Twelve spin-polarized electrons on Haldane's sphere at 2l = 27 with Coulomb repulsion in the n = 1 level

N = 12 spin-polarized electrons share the 28 orbitals of one Landau level on a sphere, a finite shell with l = 27/2. That is one flux quantum above the value 2l = (5/2) N − 4 of Jain's ν = 2/5 state. With n_m the number of pairs of angular momentum 2l − m (m odd), and Haldane's pseudopotentials V_m as coefficients,
H = 0.4585 n₁ + 0.3577 n₃ + 0.2684 n₅ + 0.2282 n₇ + 0.2043 n₉ + 0.1882 n₁₁ + 0.1768 n₁₃ + 0.1684 n₁₅ + 0.1621 n₁₇ + 0.1574 n₁₉ + 0.154 n₂₁ + 0.1516 n₂₃ + 0.1501 n₂₅ + 0.1495 n₂₇.
These are the rounded values for 1/r (in units of e²/εℓ) in the n = 1 Landau level, with r the chord in magnetic lengths ℓ and radius √(25/2). There is no neutralizing background. Bound the ground-state energy E.

Bounds are rounded outwards (lower ones down, upper ones up), and the certificate's constant down. Gaps come from the printed numbers, and the shares of the excess are rounded to sum to 100%.

The 14 numbers n_m ≥ 0 sum to 66. Spread evenly over the pair states they give 16.887, the mean energy of all 3.0×10⁷ states. The occupations 1100000000111111110000000011 of the L_z orbitals give E ≤ 16.025. An unrestricted determinant (0.1 s) gives E ≤ 15.971. The best vector in 553,981 occupation states (130 s) gives E ≤ 15.825. Gaps to the best upper bound are given as shares of the 1.062 gained below that mean.

Minimizing ⟨H⟩ over mean n_m, under conditions that every state obeys, bounds E from below. The rank-k density multipole has the square G_k = 12 + 2 Σ R_k(m) n_m ≥ 0, where the 6j symbol in R_k(m) = 28(−1)^m{27/2 27/2 27−m; 27/2 27/2 k} makes it a polynomial in x = (27 − m)(28 − m)/391.5 − 1: R₁ = x, R₂ = (783 x² + 2 x − 261)/520.
With G₁ alone, the minimum 13.765 has n₇ = 153/13 and n₉ = 705/13, where R₁ ≈ 0.073, −0.126 and G₁ = 0. Dually, with rounded multipliers, every V_m ≥ 0.2194 + 0.1200 R₁, and Σ R_k n_m ≥ −6, so E ≥ 66·0.2194 − 6·0.1200 ≥ 13.760.
With G₁ and G₂ alone, the minimum 14.918 has n₅ ≈ 26.99, n₇ ≈ 23.41 and n₂₇ ≈ 15.60, where R₂ ≈ −0.372, −0.494, 1.000 and G₁ = G₂ = 0. Dually, again with rounded multipliers, every V_m ≥ 0.2449 + 0.1518 R₁ + 0.0563 R₂, so E ≥ 66·0.2449 − 6·0.2081 ≥ 14.914.
With G₁, …, G₃ alone, the minimum 15.497 has n₁ ≈ 3.73, n₅ ≈ 34.04, n₁₅ ≈ 11.75 and n₁₇ ≈ 16.48, where R₃ ≈ 0.072, −0.384, 0.363, 0.154 and G₁ = G₂ = G₃ = 0.
With G₁, …, G₄ alone, the minimum 15.527 has n₁ ≈ 4.19, n₅ ≈ 32.55, n₁₃ ≈ 0.451, n₁₅ ≈ 25.54 and n₂₇ ≈ 3.27, where R₄ ≈ −0.235, 0.071, −0.223, −0.410, 1.000 and G₁ = G₂ = G₃ = G₄ = 0.
Each row gives the bound, and the multipole that its minimum violates most, both from unrounded n_m.
conditions | E ≥ | gap | worst multipole | time
G_k, k ≤ 1 | 13.765 | 194% | G₂ = −52 | <1 ms
G_k, k ≤ 2 | 14.918 | 85% | G₃ = −45 | 1 ms
G_k, k ≤ 3 | 15.497 | 31% | G₇ = −16 | 2 ms
G_k, k ≤ 4 | 15.527 | 28% | G₇ = −28 | 2 ms
G_k, k ≤ 5 | 15.527 | 28% | G₇ = −28 | 2 ms
G_k, k ≤ 6 | 15.527 | 28% | G₇ = −28 | 2 ms
G_k, k ≤ 8 | 15.542 | 27% | G₁₅ = −10 | 2 ms
G_k, k ≤ 10 | 15.557 | 25% | G₁₄ = −9.3 | 3 ms
G_k, k ≤ 12 | 15.557 | 25% | G₁₄ = −9.3 | 3 ms
G_k, k ≤ 16 | 15.570 | 24% | G₂₅ = −0.62 | 6 ms
G_k, k ≤ 20 | 15.570 | 24% | G₂₅ = −0.61 | 10 ms
G_k, k ≤ 27 | 15.570 | 24% | all ≥ 0 | 10 ms
Onsager's choice, subtracting the potential's own multipole expansion, gives 14.292 (gap 144%).

A rounded certificate for the full linear program subtracts
0.0936 G₁ + 0.0481 G₂ + 0.0168 G₃ + 0.0022 G₇ + 0.0002 G₈ + 0.0019 G₁₄ + 0.0023 G₁₅ + 0.0018 G₁₆ + 0.0014 G₂₅
from H, leaving the constant −2.01960 and pair energies ≥ 0.26646. So E ≥ 66·0.26646 − 2.01960 ≥ 15.566. The best trial state's excess of 0.259 over that sits, by unrounded values, in n₃ (24%), G₃ (23%), G₂ (17%), G₁₅ (6%), n₂₅ (5%) and G₁₄ (5%), with the other 20% in smaller terms. The unrounded certificate, which isn't printed, proves the stronger 15.570.

For cubic O, O†O + OO† has no three-body part, so it constrains the n_m too. Its positivity for O = a†a†a† (T1: 36 blocks up to 5×5, 0.1 s) gives 15.643 (gap 17%). Adding O = a†a†a (T2: 40 blocks up to 14×14, 0.2 s) gives 15.754 (gap 6.7%). In all, 15.754 ≤ E ≤ 15.825, with the lower bound from the run with T2, whose own certificate isn't printed.

The mean n_m for m ≤ 19 at each optimum, and the structure factor from all the unrounded n_m (uncertified):
m | x | spread evenly | linear program | + T1, T2 | best trial
1 | 0.79 | 9.25 | 5.60 | 5.50 | 6.14
3 | 0.53 | 8.56 | 0 | 4.62 | 5.19
5 | 0.29 | 7.86 | 22.61 | 14.08 | 10.59
7 | 0.07 | 7.16 | 9.48 | 9.47 | 10.16
9 | −0.13 | 6.46 | 1.80 | 6.29 | 7.97
11 | −0.31 | 5.76 | 4.11 | 4.50 | 5.78
13 | −0.46 | 5.06 | 3.09 | 3.97 | 4.24
15 | −0.60 | 4.37 | 0.62 | 4.19 | 3.44
17 | −0.72 | 3.67 | 9.12 | 4.29 | 3.11
19 | −0.82 | 2.97 | 8.57 | 3.69 | 2.95
G_k/12 for k = 1, …, 12, linear program: 0, 0, 0, 0.74, 2.97, 0.06, 0, 0, 0.35, 2.27, 1.25, 0.99.
+ T1, T2: 0.00, 0.05, 0.17, 1.16, 1.50, 0.59, 0.38, 0.50, 0.78, 1.04, 1.05, 0.87.
Best trial: 0.00, 0.08, 0.29, 1.49, 0.87, 0.58, 0.52, 0.65, 0.77, 0.87, 0.85, 0.81.

Adding ⟨H⟩ ≤ 15.825 and extremizing each quantity proves that every ground state has 2.63 ≤ ⟨n₁⟩ ≤ 7.74, 1.81 ≤ ⟨n₃⟩ ≤ 11.61, 3.55 ≤ ⟨G₄⟩ ≤ 26.61 and G₁ ≤ 0.757. As L(L + 1) = 195.75 G₁, its angular momentum is L ≤ 11, out of a possible 96.